Weighted cluster bounds for the t–J model on a chain with pentagons and three sites per cell at n = 1/2

Spin-½ electrons move on an infinite one-dimensional lattice with sites A, B and C in each cell, and the operators c are projected so that no site is doubly occupied. Each cell's bonds, with the far end's cell offset in brackets, are of three types:
  α: A–C
  β: B–C, B–A(1)
  γ: A–C(1)
Coordination numbers are 3 for A and C, and 2 for B.

  H = Σ_bonds [−t T_ij + J(S_i·S_j − (1/4) n_i n_j)],

with T_ij = Σ_σ (c†_iσ c_jσ + h.c.), n_i = n_i↑ + n_i↓ and S_i the spin at i. Here t = 1 and J = 0.4. There are n = 1/2 electrons per site, or 3/2 per cell, and e is the ground-state energy per site. How well do clusters of 2 to 10 sites bound e from below?

Bounds are rounded outwards (lower ones down, upper ones up). Unless stated otherwise, gaps and percentages come from the printed numbers.

Single bonds. First write H as a sum of two-site operators h.
  α, 1 per cell (1 = A, 2 = C): h = −T_12 + 0.4 S_1·S_2 − 0.1 n_1 n_2. With N = 0 to 2 electrons the lowest levels are 0, −1 and −0.4.
  β, 2 per cell (1 = B, 2 = C): the same h as α.
  γ, 1 per cell (1 = A, 2 = C): the same h as α.
The minima add, so e ≥ [−1 + 2 × (−1) − 1]/3 ≥ −1.3334.

Upper bounds come from trial states. Uncorrelated sites, filled at random, have energy −1/30. A Fermi sea with one fixed spin direction on each site (a net spin of 0.25 per site) gives e ≤ −0.7084. Matrix-product states of bond dimension 16, 40 and 100 give e ≤ −0.7613, −0.7697 and −0.7716. A gap is the distance from a lower bound to −0.7716, relative to the energy −1/30 + 0.7716 ≈ 0.7383 gained over the uncorrelated sites.

Anderson's clusters. Averaging a ground state over the lattice's symmetries keeps its energy and gives equivalent terms equal means. The equivalent sites are A ~ C. So if a cluster operator h has the same total coefficient, for each type of term, as one cell of H − μ Σ n_i, then 3e − 1.5μ = ⟨h⟩, which is at least the lowest level λ of h over all sectors of particle number and Sᶻ. Each bound has its own best μ, and a cluster's means refer to a mixture of the lowest states of h with the right density. Several clusters (I, II, …) may share h, and then their λ add. In equal sharing, each of them counts once for every symmetric copy that it has per cell. The table gives the lower bound on e when each total is shared equally, and when the shares are optimized. Sites are named by position, so B1 is site B of cell 1.
row | sites | shape | bonds | largest sector | equal weights | optimized | gap | seconds
(a) | A0 B0 C0; A0 C0 C1 | path; path | 1α 1β; 1α 1γ | 6 | −1.1058 | −1.0964 | 44% | <0.1
(b) | A0 B0 C0; A0 B1 C1 | path; path | 1α 1β; 1β 1γ | 6 | −1.0142 | −1.0127 | 33% | <0.1
(c) | A0 B0 C0 C1 | path | 1α 1β 1γ | 12 | −1.0985 | −1.0958 | 44% | <0.1
(d) | A0 A1 B1 C1 | star | 1α 1β 1γ | 12 | −0.9971 | −0.9922 | 30% | <0.1
(e) | A0 B0 C0 A1 C1 | 5-ring | 2α 2β 1γ | 30 | −0.9229 | −0.9225 | 20% | <0.1
(f) | A0 A1 B1 C1 A2 | tree | 1α 2β 1γ | 30 | −0.9471 | −0.9169 | 20% | <0.1
(g) | A0 B0 C0 A1 B1 C1 | 5-ring, one dangling site | 2α 3β 1γ | 90 | −0.8927 | −0.8758 | 14% | 0.1
(h) | A0 B0 A1 B1 C1 C2 | tree | 1α 2β 2γ | 90 | −0.9064 | −0.9039 | 18% | <0.1
(i) | B0 A1 B1 C1 A2 B2 C2 | 5-ring, two dangling sites | 2α 4β 1γ | 210 | −0.8470 | −0.8429 | 9.7% | 0.2
(j) | A0 B0 C0 A1 B1 C1 A2 C2 | two 5-rings | 3α 4β 2γ | 560 | −0.8594 | −0.8305 | 8.0% | 0.8
(k) | A0 B0 A1 B1 C1 A2 B2 C2 | 5-ring, three dangling sites | 2α 4β 2γ | 560 | −0.8718 | −0.8340 | 8.5% | 1
(l) | A0 B0 C0 A1 B1 C1 A2 B2 C2 | two 5-rings, one dangling site | 3α 5β 2γ | 1680 | −0.8404 | −0.8157 | 6.0% | 3
(m) | A0 B0 A1 B1 C1 A2 B2 C2 C3 | 5-ring, four dangling sites | 2α 4β 3γ | 1680 | −0.8570 | −0.8208 | 6.7% | 1
(n) | B0 A1 B1 C1 A2 B2 C2 A3 B3 C3 | two 5-rings, two dangling sites | 3α 6β 2γ | 4200 | −0.8320 | −0.8125 | 5.5% | 8
With equal weights (c), (j), (k) and (m) each lose to some smaller cluster. Optimized, (j) with 8 sites beats every equal-weight row. At equal size, optimized (f) beats (e) despite having fewer bonds.

Number the sites as listed, from 1. Row (a) has bonds α 13, β 23 in I and α 12, γ 13 in II. Its optimized weights, at μ = −0.53, round to
  h on I = −0.67 T_13 − 2 T_23 + 0.23 S_1·S_3 + 0.8 S_2·S_3 − 0.09 n_1 n_3 − 0.2 n_2 n_3 + 0.12 n_1 + 0.57 n_3 + 0.53 n_2.
  h on II = −0.33 T_12 − T_13 + 0.17 S_1·S_2 + 0.4 S_1·S_3 − 0.01 n_1 n_2 − 0.1 n_1 n_3 + 0.17 n_1 + 0.08 n_2 + 0.12 n_3.
With 0, 1, 2, … electrons the lowest levels are about 0.00, −1.585, −1.581, 0.32 on I; 0.00, −0.910, −0.912, −0.06 on II. The proved minima give e ≥ [−1.5848 − 0.9120 − 0.53 × 1.5]/3 ≥ −1.0973. A separate certificate, not shown, has less rounded coefficients, and its own minima over all particle numbers give −1.0964.

Row (f) has bonds α 24, β 34 35, γ 14. Its optimized weights, at μ = −0.29, round to
  h = −T_24 − 1.36 T_34 − 0.64 T_35 − T_14 + 0.4 S_2·S_4 + 0.18 S_3·S_4 + 0.62 S_3·S_5 + 0.4 S_1·S_4 − 0.1 n_2 n_4 − 0.07 n_3 n_4 − 0.13 n_3 n_5 − 0.1 n_1 n_4 + 0.07 n_1 + 0.07 n_2 + 0.29 n_4 + 0.15 n_5 + 0.29 n_3.
The levels are about 0.00, −1.78, −2.315, −2.316, −2.00, −0.40. The proved minimum gives e ≥ [−2.3165 − 0.29 × 1.5]/3 ≥ −0.9172. A separate certificate with less rounded coefficients gives −0.9169.

Row (g) has bonds α 13 46, β 23 24 56, γ 16. Its optimized weights, at μ = −0.38, round to
  h = −0.34 T_13 − 0.66 T_46 − 0.49 T_23 − 0.92 T_24 − 0.59 T_56 − T_16 + 0.31 S_1·S_3 + 0.09 S_4·S_6 − 0.28 S_2·S_3 + 0.4 S_2·S_4 + 0.68 S_5·S_6 + 0.4 S_1·S_6 − 0.31 n_1 n_3 + 0.21 n_4 n_6 − 0.28 n_2 n_3 − 0.64 n_2 n_4 + 0.72 n_5 n_6 − 0.1 n_1 n_6 + 0.3 n_1 + 0.19 n_3 + 0.32 n_4 − 0.05 n_6 + 0.45 n_2 − 0.07 n_5.
The levels are about 0.00, −1.36, −2.058, −2.060, −2.058, −1.66, −0.36. The proved minimum gives e ≥ [−2.0598 − 0.38 × 1.5]/3 = −0.8766. A separate certificate with less rounded coefficients gives −0.8758.

Row (m) has bonds α 35 68, β 23 45 46 78, γ 15 38 69. In its certificate, at μ = −0.23, h is the sum over rows of the coefficient times the average of the operators.
operators | equal share | mean at equal shares (uncertified) | optimized coefficient, rounded
T_ij on β bonds, total −2:
  T_23, T_78 | 1/2 | 0.84 | −0.49
  T_45, T_46 | 1/2 | 0.59 | −1.51
T_ij on γ bonds, total −1:
  T_15, T_69 | 2/3 | 0.66 | −0.46
  T_38 | 1/3 | 0.25 | −0.54
S_i·S_j on β bonds, total 0.8:
  S_2·S_3, S_7·S_8 | 1/2 | −0.03 | 0.46
  S_4·S_5, S_4·S_6 | 1/2 | −0.08 | 0.34
n_i n_j on β bonds, total −0.2:
  n_2 n_3, n_7 n_8 | 1/2 | 0.08 | 0.16
  n_4 n_5, n_4 n_6 | 1/2 | 0.19 | −0.36
S_i·S_j on γ bonds, total 0.4:
  S_1·S_5, S_6·S_9 | 2/3 | −0.06 | 0.21
  S_3·S_8 | 1/3 | −0.09 | 0.19
n_i n_j on γ bonds, total −0.1:
  n_1 n_5, n_6 n_9 | 2/3 | 0.14 | 0.07
  n_3 n_8 | 1/3 | 0.27 | −0.17
n_i on A and C, total 0.46:
  n_1, n_9 | 1/3 | 0.44 | −0.02
  n_3, n_8 | 1/3 | 0.53 | 0.23
  n_5, n_6 | 1/3 | 0.54 | 0.25
n_i on B, total 0.23:
  n_2, n_7 | 2/3 | 0.49 | 0.01
  n_4 | 1/3 | 0.50 | 0.22
The terms that leave no choice add −(T_35 + T_68)/2 + 0.4(S_3·S_5 + S_6·S_8)/2 − 0.1(n_3 n_5 + n_6 n_8)/2.
The levels are about 0.00, −1.14, −1.88, −2.03, −2.116, −2.118, −2.068, −1.89, −1.36, −0.37. The proved minimum gives e ≥ [−2.1182 − 0.23 × 1.5]/3 ≥ −0.8211. A separate certificate with less rounded coefficients gives −0.8208. Equal weights let ⟨T_15⟩ exceed ⟨T_38⟩ by 0.41, and the optimum brings both to about 0.55.

Reweighting (m) gains 0.0362, or 42% of its gap at equal weights. By the unrounded bounds of separate runs, reweighting only T_ij gives 94% of that gain, only n_i n_j gives 37%, only n_i gives 7% and only S_i·S_j gives 7%. Reweighting all but T_ij gives 79%, all but n_i n_j gives 99%, all but n_i gives 97% and all but S_i·S_j gives 99%.

The gap 0.0492 of (m) splits among the terms of H by the difference of their uncertified means:
term | coefficient per site | mean in the bound | in the best trial state | part of the gap
T_ij on α bonds | −1/3 | 0.46011 | 0.48307 | −0.0077
T_ij on β bonds | −2/3 | 0.64361 | 0.60166 | 0.0280
T_ij on γ bonds | −1/3 | 0.54968 | 0.48154 | 0.0227
S_i·S_j on α bonds | 2/15 | −0.05408 | −0.04355 | 0.0014
n_i n_j on α bonds | −1/30 | 0.21116 | 0.19688 | 0.0005
S_i·S_j on β bonds | 4/15 | −0.05553 | −0.05070 | 0.0013
n_i n_j on β bonds | −1/15 | 0.15131 | 0.16753 | −0.0011
S_i·S_j on γ bonds | 2/15 | −0.07146 | −0.04024 | 0.0042
n_i n_j on γ bonds | −1/30 | 0.19229 | 0.19705 | −0.0002
These approximate parts add up to 0.0491.

Result: −0.8125 ≤ e ≤ −0.7716, a gap of 5.5%. The lower bound comes from row (n), by a separate certificate that is not shown. The best mean-field energy found, −0.7084, is too high by 0.0632 to 0.1041.